Diffusion coefficient of a generalized exclusion process with up to 2 particles a site

Each site of an infinite chain holds 0 to 2 particles. Strings of adjacent sites change at these rates:
10 ⇌ 01: 2 both ways
11 ⇌ 02: 2 both ways
20 ⇌ 11: 2 both ways
21 ⇌ 12: 4 both ways
In equilibrium the sites are independent, and 0, 1, 2 have probabilities 9/13, 3/13, 1/13. Particles are conserved, so there is no gap: if nothing else is conserved, hydrodynamics predicts that a wave of small wave number k relaxes at the rate Dk². Bound the Green–Kubo coefficient D.

Bounds are rounded outwards (lower ones down, upper ones up). Percentages come from the printed bounds, and the one after “at least” is rounded down.

The density is 5/13, and the particle number's variance per site is χ = 66/169. By the Varadhan–Spohn formula, Dχ is the infimum of ΣPc(d + δG)². The sum is over the forward moves, of probability P, rate c and particle displacement d, and δG is the change in any weighted count G of local patterns. G = 0 gives Dχ ≤ (27/169)(2) + (9/169)(2) + (9/169)(2) + (3/169)(4) = 102/169, so D ≤ 17/11.

Upper bounds. Let N count a pattern, with * for any site. Scaling one count optimally removes b²/A, where b = ΣPc·d·δG and A = ΣPc·δG². For G = N(12) − N(21), the flux Pc, in units of 1/28561, splits by (d, δG) as (1, −1): 1728, (1, 0): 12000, (1, 1): 2484, (1, 2): 1026. The distinct gains from a pattern of up to 3 sites that contains no 0, alone or less its mirror image:
G | b | A | D ≤
N(12) | 108/2197 | 0.1134 | 1.491
N(112) | 324/28561 | 0.04386 | 1.538
N(122) | 108/28561 | 0.01114 | 1.543
N(12) − N(21) | 216/2197 | 0.2912 | 1.461
N(112) − N(211) | 648/28561 | 0.08357 | 1.530
N(122) − N(221) | 216/28561 | 0.01801 | 1.538
Together, N(12) − N(21) and N(1*2) − N(2*1) have A = [[8316,−1512], [−1512,7776]]/28561 and b = (216/2197, 0). The weights −A⁻¹b = (−0.350, −13/191) remove b·A⁻¹b, and give D ≤ 1.458.

Lower bounds. Take other reversible rates a, of either sign, on the same moves, such that forward minus backward rates in a window equal h(window less its last site) − h(window less its first). Then ΣPa·δG = 0 for every G, and Cauchy–Schwarz gives Dχ ≥ (ΣPad)²/Σ(Pa²/c).
With each rule padded to 2 sites, take a = 4 for 10→01, 5 for 11→02, 5 for 20→11, 1 for 21→12. Then h = 4[1] + 5[2], where brackets test a pattern. So Dχ ≥ (201/169)²/(1767/676), and D ≥ 1.385.
With each rule padded to 4 sites, take a = 9 for 0100→0010, 9 for 0101→0011, 7 for 0102→0012, 9 for 1100→1010, 9 for 1101→1011, 7 for 1102→1012, 7 for 2100→2010, 7 for 2101→2011, 5 for 2102→2012, 10 for 0110→0020, 13 for 0111→0021, 14 for 0112→0022, 8 for 1110→1020, 11 for 1111→1021, 12 for 1112→1022, 6 for 2110→2020, 9 for 2111→2021, 10 for 2112→2022, 10 for 0200→0110, 8 for 0201→0111, 6 for 0202→0112, 13 for 1200→1110, 11 for 1201→1111, 9 for 1202→1112, 14 for 2200→2110, 12 for 2201→2111, 10 for 2202→2112, 6 for 0210→0120, 12 for 0211→0121, 7 for 0212→0122, 12 for 1210→1120, 18 for 1211→1121, 13 for 1212→1122, 7 for 2210→2120, 13 for 2211→2121, 8 for 2212→2122. Then h = 9[*1*] − 2[*12] + 10[*2*] + 3[*21] + 4[*22] + 2[1*2] − 5[111] − 8[112] + 3[12*] + 3[121] − 5[122] + 2[2*1] + 4[2*2] − 2[21*] − 8[211] − 3[212] + 4[22*] − 5[221] − 8[222]. So Dχ ≥ (5793/2197)²/(12.27), and D ≥ 1.450.

Optimizing over all patterns, or all such rates, within a window:
sites | independent choices of a | D ≥ | D ≤ | seconds
2 | 2 | 1.385 | 1.4605 | <0.01
3 | 2 | 1.385 | 1.4570 | 0.01
4 | 8 | 1.4512 | 1.45645 | 0.1
5 | 16 | 1.4523 | 1.45637 | 1
6 | 54 | 1.45569 | – | 0.6

So 1.45569 ≤ D ≤ 1.45637, a width of 0.047% of the upper bound. The uncorrelated estimate G = 0 is too high by at least 6.1%. With the same rates at other densities (a on 5 sites, G on 4):
density | bound from G = 0 | D ≥ | D ≤
29/757 | 1.874 | 1.870 | 1.871
11/91 | 1.712 | 1.690 | 1.691
1 | 1.667 | 1.482 | 1.499
21/13 | 2.273 | 2.152 | 2.167